Lowest level of an octomino with hard, attractive and free walls

· A B ·
C D · ·
E F G H

In the union of these 8 unit squares, a particle has the energy ∫|∇ψ|² + ∮αψ², so that ∂ψ/∂n + αψ = 0 on the boundary. Here α = 0 (free, or Neumann) along the right of H; α = −2 along the right of D, the left of A and the bottom of B; and α = ∞ (hard, ψ = 0) on every other wall. Bound the lowest eigenvalue λ, in the continuum, and decide its sign. Then bound the probabilities of some well-occupied squares.

Bounds, including those on probabilities, are rounded outwards (lower ones down, upper ones up). Gaps and the probabilities' ranges come from the printed numbers.

Along a straight run of squares, the energy per unit probability is at least the lowest level of an interval with the same length and end coefficients.

direction | runs | length | α at the ends | level ≥
along x | AB, CD | 2 | −2, ∞ | −3.995
along x | EFGH | 4 | 0, ∞ | 0.154
along y | ADF | 3 | ∞, ∞ | 1.096
along y | B | 1 | −2, ∞ | −3.668
along y | CE | 2 | ∞, ∞ | 2.467
along y | G, H | 1 | ∞, ∞ | 9.869

No square's two runs are cheaper than B's, so slicing gives λ ≥ −7.663.

From above, try a piecewise bilinear ψ with these corner values:

 ·  0  0  0  ·
 0  0 10  0  ·
 0  2  0  0  0
 0  0  0  0  0

Summed over A to H, ∫|∇ψ|² = (400 + 400 + 16 + 336 + 16 + 16 + 0 + 0)/6 = 592/3 and ∫ψ² = (400 + 400 + 16 + 456 + 16 + 16 + 0 + 0)/36 = 326/9. The integral of ψ² is 200/3 where α = −2. So λ ≤ 288/163 ≤ 1.767.

Hersch's method gives each shared edge its own number p, and adds p∫ψ² over that edge to the energy on one side and −p∫ψ² on the other, which changes nothing in total. Each square then separates into intervals with these Robin coefficients at their ends (α at walls), and λ is at least the lowest square's level. The table gives each interval's two coefficients and its ground state, with rounded constants and coordinates measured within the square, and adds up the exact levels, each rounded down.

square | x ends: ground state | y ends: ground state | level ≥
A | (−2, 0.5): cosh(2.04(1−x) + 0.25) | (−0.3, ∞): sin(1.35(1−y)) | −4.168 + 1.829 = −2.339
B | (−0.5, ∞): sin(1.17(1−x)) | (−2, ∞): sinh(1.92(1−y)) | 1.358 − 3.668 = −2.310
C | (∞, −2.4): sinh(2.36x) | (0.5, ∞): sin(1.84(1−y)) | −5.558 + 3.373 = −2.185
D | (2.4, −2): sinh(1.99x + 1.2) | (2.4, 0.3): sin(1.30y + 0.50) | −3.973 + 1.692 = −2.281
E | (∞, −2): sinh(1.92x) | (∞, −0.5): sin(1.17y) | −3.668 + 1.358 = −2.310
F | (2, 3.4): sin(1.88(1−x) + 0.51) | (∞, −2.4): sinh(2.36y) | 3.539 − 5.558 = −2.019
G | (−3.4, 3.4): exp(−3.4x) | (∞, ∞): sin(πy) | −11.560 + 9.869 = −1.691
H | (−3.4, 0): cosh(3.41(1−x)) | (∞, ∞): sin(πy) | −11.611 + 9.869 = −1.742

Hence λ ≥ −2.339, set by A. Subdividing tightens this. Each row below uses the optimal p on its grid for the lower bound, and Rayleigh–Ritz with piecewise biquadratic functions for the upper one. The best trial state's kinetic energy is 5.43. Graded parts grow as 1:3:5:… from both ends.

parts per side | numbers p | functions | lower | upper | gap/kinetic energy | time
1 | 8 | 22 | −2.290 | −0.175 | 39% | 8 ms
2 equal | 48 | 110 | −1.414 | −0.444 | 18% | 20 ms
4 graded | 224 | 478 | −1.044 | −0.628 | 7.7% | 40 ms
8 graded | 960 | 1982 | −0.874 | −0.700 | 3.2% | 0.1 s
16 graded | 3968 | 8062 | −0.800 | −0.727 | 1.3% | 0.5 s

The attraction pulls λ below zero, which row 1 above is the first to prove.

Add a potential ±v where the ground state has probability P. As a trial state it gives λ(±v) ≤ λ ± vP, so with λ ≤ −0.727, Hersch's lower bounds on λ(+v) and λ(−v) confine P.

place | v | λ(+v) ≥ | λ(−v) ≥ | proved range of P | best trial state
D | 2 | 0.109 | −2.095 | 41.8% to 68.4% | 55.0%
A | 2 | −0.446 | −1.409 | 14.0% to 34.1% | 22.8%
B | 5 | −0.384 | −2.932 | 6.8% to 44.1% | 18.2%